The lowest energy per electron in the attractive Hubbard model on a branched chain with five sites per cell

Spin-½ electrons move on an infinite one-dimensional lattice with sites A, B, C, D and E in each cell. Each cell's bonds, with the far end's cell offset in brackets, are of three types:
  α: A–B, A–D
  β: B–E, C–D
  γ: A–A(1)
Coordination numbers are 4 for A, 2 for B and D, and 1 for C and E.

  H = −Σ_bonds t T_ij + Σ_sites U d_i,

with T_ij = Σ_σ (c†_iσ c_jσ + h.c.), n_i = n_i↑ + n_i↓ and d_i = n_i↑ n_i↓. Here t = 1 and U = −8. What is the least x = x_c for which H + xN ≥ 0 at every electron number N? Then −x_c is the infimum of the energy per electron.

Bounds are rounded outwards (lower ones down, upper ones up), and Lanczos's values of Δ up. Percentages come from the printed bounds.

A lower bound on x_c. A pair of energy Δ shows that x_c ≥ −Δ/2. At wave number k the one-electron levels solve ε⁵ + (2 cos k)ε⁴ − 4ε³ − (4 cos k)ε² + 3ε + 2 cos k = 0. Apply 4 c†_A↑ c†_A↓ + c†_B↑ c†_B↓ + c†_D↑ c†_D↓, summed over the cells R with phase exp(ikR) at k = 0, to the empty lattice. Lanczos's recursion from this state has the diagonal elements −8, 0, −88/2495, ≈−0.20513, ≈−1.1391 and squared couplings 116/9, 2495/261, ≈8.5853, ≈8.7323. Numbers marked ≈ are rounded from exact fractions, which the later steps use. Two vectors give Δ = −4 − √(16 + 116/9) ≤ −9.3748, and further ones −9.5151, −9.5313 and −9.5336.
A larger basis has every configuration, up to translation, that H reaches in a few steps from a pair within one site. With 155 of them, the lowest Δ is about −9.535 at k = 0, −9.482 at π/6, −9.339 at π/3, −9.155 at π/2, −8.994 at 2π/3, −8.900 at 5π/6 and −8.872 at π. At k = 0 the proved bounds are:
steps | configurations | x_c is at least
1 | 15 | 4.6895
2 | 31 | 4.7593
3 | 61 | 4.7668
4 | 105 | 4.7675
Going on to 505 configurations adds nothing at this precision.
One electron at k = 0 has energy at most −2.8136, so x_c ≥ 2.8136, which is no better.

An upper bound. Spread the terms of one cell of H + xN over equivalent places in a cluster operator h, or in several (I, II, …). The whole is then a positive sum of symmetric copies of these, so if the empty state is lowest in each, it is an exact ground state. The table has the least x for which this was proved, with each type of term's total shared equally and with the shares optimized. In equal sharing, each of several clusters counts once for every symmetric copy that it has per cell. The equivalent sites are B ~ D and C ~ E. Sites are named by position, so B1 is site B of cell 1.
row | sites | bonds | equal weights | optimized | excess over 4.7675 | seconds
(a) | A0 B0; B0 E0; A0 A1 | 1α; 1β; 1γ | 6.473 | 5.279 | 11% | <0.1
(b) | A0 B0 E0; A0 B0 A1 | 1α 1β; 1α 1γ | 5.525 | 5.177 | 8.6% | 0.2
(c) | A0 B0 E0 A1 | 1α 1β 1γ | 5.319 | 5.172 | 8.5% | <0.1
(d) | A0 B0 C0 D0 A1 | 2α 1β 1γ | 5.257 | 5.124 | 7.5% | 0.2
(e) | A0 B0 C0 D0 E0 A1 | 2α 2β 1γ | 5.253 | 5.122 | 7.4% | 0.2
(f) | A0 A1 B1 C1 D1 A2 | 2α 1β 2γ | 5.547 | 4.891 | 2.6% | 0.3
(g) | A0 B0 C0 D0 E0 A1 B1 | 3α 2β 1γ | 5.140 | 5.117 | 7.3% | 0.8
(h) | A0 A1 B1 C1 D1 E1 A2 | 2α 2β 2γ | 5.542 | 4.888 | 2.5% | 0.9
(i) | A0 B0 C0 D0 E0 A1 B1 D1 | 4α 2β 1γ | 5.102 | 5.100 | 7.0% | 4

Row (a), with sites numbered from 1 as listed, has bonds α 12 in I, β 12 in II and γ 12 in III. At x = 5.28, take
  h on I = −2 T_12 + 0.134 d_1 − 16.096 d_2 + 0.394 n_1 + 10.18 n_2.
  h on II = −2 T_12 + 0.096 d_1 − 16 d_2 + 0.38 n_1 + 10.56 n_2.
  h on III = −T_12 − 8.134(d_1 + d_2)/2 + 4.886(n_1 + n_2)/2.
With 1, 2, … electrons the lowest levels are all positive: about 0.001, 0.002, 4.09, 5.19 on I; 0.001, 0.003, 4.89, 5.98 on II; 1.44, 0.0003, 2.26, 1.64 on III. So x_c ≤ 5.28. The table's 5.279 has a separate certificate, not shown, with less rounded coefficients.

Row (b) has bonds α 12, β 23 in I and α 12, γ 13 in II. At x = 5.18, take
  h on I = −2 T_23 + 0.112 d_2 − 16 d_3 + 0.001 n_1 + 0.389 n_2 + 10.36 n_3.
  h on II = −2 T_12 − T_13 − 8.411 d_1 + 0.411 d_3 − 16.112 d_2 + 4.958 n_1 + 0.221 n_3 + 9.971 n_2.
The levels are all positive: about 0.001, 0.002, 0.005, 0.008, 4.52, 5.61 on I; 0.001, 0.002, 0.81, 1.63, 5.29, 6.19 on II. So x_c ≤ 5.18. The table's 5.177 has a separate certificate.

Row (d) has bonds α 12 14, β 34, γ 15. At x = 5.13, take
  h = −0.966 T_12 − 1.034 T_14 − 2 T_34 − T_15 − 8.421 d_1 + 0.421 d_5 − 7.562 d_2 − 8.438 d_4 − 16 d_3 + 4.904 n_1 + 0.226 n_5 + 4.721 n_2 + 5.539 n_4 + 10.26 n_3.
The levels are all positive: about 0.004, 0.007, 0.80, 1.54, 2.82, 3.43, 5.12, 6.02, 10.39, 11.30. So x_c ≤ 5.13. The table's 5.124 has a separate certificate.

Row (f) has bonds α 23 25, β 45, γ 12 26. At x = 4.9, take
  h = −0.904 T_23 − 1.096 T_25 − 2 T_45 − (T_12 + T_26)/2 − 1.103(d_1 + d_6)/2 − 6.897 d_2 − 6.814 d_3 − 9.186 d_5 − 16 d_4 + 0.853(n_1 + n_6)/2 + 4.047 n_2 + 4.07 n_3 + 5.73 n_5 + 9.8 n_4.
The levels are all positive: about 0.28, 0.007, 0.33, 0.26, 1.07, 1.04, 2.54, 2.44, 4.49, 4.57, 8.90, 9.00. So x_c ≤ 4.9. The table's 4.891 has a separate certificate.

Row (h) is best, and equal weights reach only 5.102. Result: 4.7675 ≤ x_c ≤ 4.888. So no larger complex can lie more than 0.1205 per electron below the best of the trial states. The upper bound comes from row (h), by a separate certificate that is not shown.